Delsarte–Yudin and Cohn–Woo three-point bounds for 56 particles on the sphere S⁹ with the Coulomb repulsion 1/r

N = 56 classical particles lie on the unit sphere in ℝ¹⁰, and r is the chord between two. The energy E sums 1/r over all 1540 pairs, and E₀ is its minimum.

Bounds are rounded outwards (lower ones down, upper ones up). The percentages that pairs and triples leave or close come from the printed bounds.

With t = x·y = 1 − r²/2, a pair has f(t) = 1/(2 − 2t)^(1/2). The zonal polynomials of S⁹ are P₁ = t, P₂ = (10t² − 1)/9, P₃ = (4t³ − t)/3, P₄ = (56t⁴ − 24t² + 1)/33, … By the addition theorem, each structure factor S_k = 1 + (1/28) Σ_pairs P_k(t) is a sum of squares. For h = Σ c_k P_k,
E = 1568 c₀ − 28 h(1) + Σ_pairs (f − h) + 28 Σ_(k≥1) c_k S_k,
so E₀ ≥ 1568 c₀ − 28 h(1) if h ≤ f and c₁, c₂, … ≥ 0.

Where should h touch f? The uniform moments are ⟨t^j⟩ = 0, 1/10, 0, 1/40, … If S₁ to S_m vanished, a particle's 55 partners would have Σ t^j = 56⟨t^j⟩ − 1 = −1, 23/5, −1, 2/5, … up to j = m. Rule m, the Gauss or Radau quadrature for these sums, puts w partners at each root t of a polynomial. As f's derivatives are nonnegative, its Hermite interpolant there is an h ≤ f. Each has c_k ≥ 0, and proves E₀ ≥ 28 Σ w f. The last column is the rule's own 1 + Σ w P_(m+1)(t), which no real configuration can make negative. All entries are calculated from the unrounded t and w.
m | polynomial | t (w) | f(t) | lower bound | S_(m+1)
1 | 55t + 1 | −0.018 (55) | 0.7008 | 1079.1 | −5.1
2 | (t + 1)(15t − 1) | −1 (4.38), 1/15 (50.63) | 0.5000, 0.7319 | 1098.7 | −4.5
3 | 25t² + 5t − 2 | −2/5 (20), 1/5 (35) | 0.5976, 0.7906 | 1109.422 | 0.29
At m = 4 the rule needs w = −0.35 at t = −1. Rule 3 has S₅ = 1.8, S₆ = 1.4, S₇ = 0.54, S₈ = 0.86, S₉ = 1.2, and nothing negative up to k = 16, so by duality those degrees add nothing.

For an explicit h of degree 3, round the nodes to −0.4, −0.4, 0.2, 0.2 (doubled where h is tangent). Calculated unrounded and shown to 6 decimals, f's divided differences are
order 0: 0.597614, 0.597614, 0.790569, 0.790569
order 1: 0.213434, 0.321592, 0.494106
order 2: 0.180264, 0.287523
order 3: 0.178766
h = 0.597614 + 0.213434(t + 0.4) + 0.180264(t + 0.4)² + 0.178766(t + 0.4)²(t − 0.2)
= 0.706109 + 0.357645t + 0.287523t² + 0.178766t³
= 0.734862 + 0.402336 P₁ + 0.258771 P₂ + 0.134075 P₃.
Here f − h = (t + 0.4)²(t − 0.2)² f⁽⁴⁾(ξ)/24 ≥ 0, h(1) = 1.530044 and E₀ ≥ 1109.42.

Could real particles follow rule 3? Call its shells A, B. The polynomials ℓ_a = Σ ℓ_ak P_k that are 1 on shell a and 0 on the others are 0.3333 − 1.6667 P₁, 0.6667 + 1.6667 P₁. Sums of their products would be uniform averages, so a pair in shell c, at t, would carry 56 Σ ℓ_ak ℓ_bk P_k(t)/n_k − ℓ_a(1)δ_bc − ℓ_b(1)δ_ac triangles with the other sides a and b, where n_k = 1, 10 counts harmonics. The table uses the unrounded t and ℓ.
ab on c | Gram determinant | count
AA on A | 0.392 | 2.667
AB on A | 0.704 | 16.333
BB on A | 0.728 | 18.667
AA on B | 0.704 | 9.333
AB on B | 0.728 | 10.667
BB on B | 0.896 | 23.333
The counts aren't all integers. About one particle, each of its B partners would see others at azimuthal cosines −0.458 (×10.667), 0.167 (×23.333), so (from the unrounded values) their structure factors on S⁸ would start 0, 0, 0.11, 0.77, 1.79, 1.08.

For three distinct particles x, y, z let u = x·y, v = x·z, p = y·z − uv and q = (1 − u²)(1 − v²). The zonal polynomials of the azimuths about x become Q₀ = 1, Q₁ = p, Q₂ = (9p² − q)/8, Q₃ = (11p³ − 3pq)/8, Q₄ = (143p⁴ − 66p²q + 3q²)/80, Q₅ = (39p⁵ − 26p³q + 3pq²)/16, … Averaged over triples, M_k[i, j] = 54⟨u^i v^j Q_k⟩ + ⟨u^(i+j) (1 − u²)^k⟩ is positive semidefinite, by the same addition theorem, and the Gram determinant requires q ≥ p². A semidefinite program adds this up to total degree D, and interval arithmetic verifies its bound.
D | moments | nearest shells t (w) with w > 0.06, uncertified | lower bound | seconds
6 | 22 | −0.4 (20), 0.2 (35) | no gain | 0.1
8 | 40 | −0.4 (20), 0.2 (35) | no gain | 0.1
10 | 66 | −0.4 (20), 0.2 (35) | no gain | 0.2
12 | 101 | −0.4 (20), 0.2 (35) | no gain | 0.6

The best of 1000 numerical descents has, numerically, 6 kinds of site (16 + 8 + 8 + 8 + 8 + 8), with t from −0.52 to 0.300. Its verified energy gives 1109.422 ≤ E₀ ≤ 1109.908. Random positions average 1141.10, so the correlation energy (the amount that the upper bound saves) is 31.19. Pairs alone leave 1.6% of the correlation energy. Triples close 0% of that at D = 6, 0% at D = 8, 0% at D = 10 and 0% at D = 12, leaving 1.6%.